Bounds on ground-state correlations in the spinless model with two repulsions on the chain with third-neighbour bonds at n = 1/2

Spinless fermions move on an infinite one-dimensional lattice. The bonds are of three types:
  α (first neighbours): j–(j+1), with t = 1, V = 2
  β (third neighbours): j–(j+3), with t = −0.3, V = 0.6
  γ (farther pairs): j–(j+2), with t = 0, V = 0.5
Each site has six bonds.

  H = Σ_bonds [−t T_ij + V q_i q_j],

with T_ij = c†_i c_j + h.c. and q_i = n_i − ½. There are n = 1/2 fermions per site, and e is the ground-state energy per site. What can be proved about ⟨q_0 q_2⟩ and ⟨T_01⟩ and about other local means, in any ground state averaged over the translations and point symmetries of H?

Bounds and proved ranges are rounded outwards (lower ends down, upper ends up), and a tiny safety margin can shift even round values. Percentages and ratios come from the printed numbers.

Averaging also over the particle–hole symmetry changes none of the means bounded here. The state's expectation values (moments) have the given density, and obey four more kinds of constraint. Minimizing and maximizing a mean over all symmetric moments that do so is a semidefinite program, whose dual certifies the range.

Positivity: ⟨O†O⟩ ≥ 0 for every O on one bond, and for all linear combinations of the following. Operators are taken from windows: those of radius 0 to 5, counted in bonds, around the sites 0 1 hold 2, 8, 14, 20, 26 and 32 sites. The largest supplies c_i. That of radius 2 supplies n_i; c†_i c_j; c_i c_j; q_i c_j; q_i c_l. Here a pair i, j is a bond; l is two bonds from i. Adjoints are included. Positivity is also imposed for all O on the sites 0 1 2 3 4 5. These involve 590 moments and give e ≥ −0.9538.

Energy: a ground state lies below every trial state. Uncorrelated sites, filled at random, have energy 0. A Hartree–Fock state in a doubled cell (densities that differ by up to 0.41 on equivalent sites) gives e ≤ −0.9218. Matrix-product states of bond dimension 16 and 40 give e ≤ −0.9414 and −0.9416. So the moments' energy is held below −0.9416.

Stationarity: ⟨[H, O]⟩ = 0 for every number-conserving O. A search among O of low degree gave 14 independent equations with no new moments, raising the bound to −0.9531.

Stability: the state is a ground state of H − μN for some chemical potential μ, so ⟨O†[H − μN, O]⟩ ≥ 0. This is imposed for linear combinations of one-site operators from the window of radius 2. Particle–hole symmetry allows μ = 0, so they may add or remove particles. For Hermitian O it is the sum rule ⟨[O, [H, O]]⟩ ≥ 0:
  O = q_0 gives 2⟨T_01⟩ − 0.6⟨T_03⟩ ≥ 0.

The table has the proved ranges as constraints are added, and then as some are weakened again.
constraints | ⟨q_0 q_2⟩ | ⟨T_01⟩ | seconds
single bonds and energy | −0.2500 to 0.2500 | −0.1335 to 1.0000 | <0.1
positivity and energy | 0.0199 to 0.1013 | 0.5426 to 0.6304 | 5
+ stationarity | 0.0381 to 0.0695 | 0.5794 to 0.6185 | 4
+ stability | 0.0381 to 0.0695 | 0.5794 to 0.6185 | 5
all four, with the mean-field ceiling −0.9218 | 0.0278 to 0.0838 | 0.5482 to 0.6194 | 5
no energy ceiling | −0.0072 to 0.1901 | −0.0030 to 0.6194 | 5
no energy ceiling and no stability | −0.2175 to 0.2500 | −0.6232 to 0.6194 | 4
For ⟨q_0 q_2⟩, stationarity narrows the range by 61%. With no ceiling it is 6.3 times as wide, and there stability cuts 58% of the range. For ⟨T_01⟩, stationarity narrows the range by 55%. With no ceiling it is 16 times as wide, and there stability cuts 50% of the range.

With all constraints, the proved ranges are these, beside uncertified values.
mean | bonds apart | proved range | best trial state | mean field
⟨T_01⟩ | 1 | 0.5794 to 0.6185 | 0.6056 | 0.5976
⟨T_03⟩ | 1 | −0.215 to −0.164 | −0.188 | −0.176
⟨T_05⟩ | 2 | 0.060 to 0.140 | 0.103 | 0.084
⟨T_09⟩ | 3 | −0.027 to 0.105 | 0.053 | 0.029
⟨T_07⟩ | 3 | −0.114 to −0.009 | −0.071 | −0.048
⟨q_0 q_2⟩ | 1 | 0.0381 to 0.0695 | 0.0500 | 0.0390
⟨q_0 q_1⟩ | 1 | −0.151 to −0.129 | −0.138 | −0.131
⟨q_0 q_3⟩ | 1 | −0.075 to −0.034 | −0.049 | −0.049
⟨q_0 q_5⟩ | 2 | −0.066 to −0.004 | −0.029 | −0.043
⟨q_0 q_4⟩ | 2 | 0.014 to 0.064 | 0.034 | 0.040
⟨q_0 q_6⟩ | 2 | −0.013 to 0.065 | 0.022 | 0.041
⟨q_0 q_7⟩ | 3 | −0.077 to 0.026 | −0.020 | −0.042
⟨q_0 q_8⟩ | 3 | −0.051 to 0.090 | 0.016 | 0.041
⟨q_0 q_9⟩ | 3 | −0.089 to 0.061 | −0.015 | −0.042
⟨q(0) q(12)⟩ | 4 | −0.089 to 0.099 | 0.011 | 0.041
⟨q(0) q(10)⟩ | 4 | −0.068 to 0.090 | 0.013 | 0.041

The ranges prove, for instance, ⟨q_0 q_2⟩ > ⟨q_0 q_1⟩, ⟨q_0 q_2⟩ > ⟨q_0 q_3⟩, ⟨q_0 q_3⟩ > ⟨q_0 q_1⟩ and ⟨q_0 q_4⟩ > ⟨q_0 q_5⟩. They exclude none of the mean-field values. The energy itself is known to 1.2% of the 0.9416 gained over the uncorrelated sites: −0.9531 ≤ e ≤ −0.9416.